The saturation field of the spin-½ Heisenberg J₁–J₄ chain

Each site n ∈ ℤ has a spin Sₙ of length ½ (ħ = 1), and

H = H₀ − h Sᶻ_total, with H₀ = Σₙ [Sₙ·Sₙ₊₁ + 1.5 Sₙ·Sₙ₊₄].

Bracket h_sat, the least h at which the polarized state is a ground state.

Upper bounds are rounded up.

The polarized state has ⟨H₀⟩ = 1/4 + 1.5 × 1/4 = 0.625 per site. A magnon (one spin lowered by a step) of momentum k costs h + T(k), with T(k) = −2.5 + cos k + 1.5 cos 4k.

With u = cos k, h + T = h + 12u⁴ − 12u² + u − 1. This is h at k = 0 and h − 2 at k = π. Over all k, the largest root in h occurs at k ≈ 0.759π. Below it a magnon lowers the energy, so h_sat ≥ h₁ ≈ 4.71723.

For each spin let ν = ½ − Sᶻ and β = S⁺. Then, summing the quadratic form over sites, H = const + β†(h + T)β + V, with

V = Σₙ [νₙνₙ₊₁ + 1.5 νₙνₙ₊₄].

Every part is nonnegative at h₁, so h_sat = h₁ exactly.

For comparison, H is the sum of the translates of

K = (1/4) (S₁·S₂ + S₂·S₃ + S₃·S₄ + S₄·S₅) + (3/2) S₁·S₅ − h[(1/5) (Sᶻ₁ + Sᶻ₂ + Sᶻ₃ + Sᶻ₄ + Sᶻ₅)],

whose polarized state lies below all its states with 1, 2, 3 and 4 magnons beyond h ≈ 8.1814, 5.022, 3.348 and 2.045 respectively (no larger number needs more than the highest of these), so h_sat ≤ 8.182. Adding to K the best terms that cancel between translates gives 4.71724.

With coupling g on Sₙ·Sₙ₊₄, the cluster S₁…S₇ confirms each h₁ as h_sat to 0.00001:

g | h₁ | reached at
−1.5 | 2 | k = π
0.375 | 2.4948 | k ≈ 0.784π
0.75 | 3.2268 | k ≈ 0.768π
2.25 | 6.2139 | k ≈ 0.756π
3 | 7.7122 | k ≈ 0.755π
4.5 | 10.7105 | k ≈ 0.753π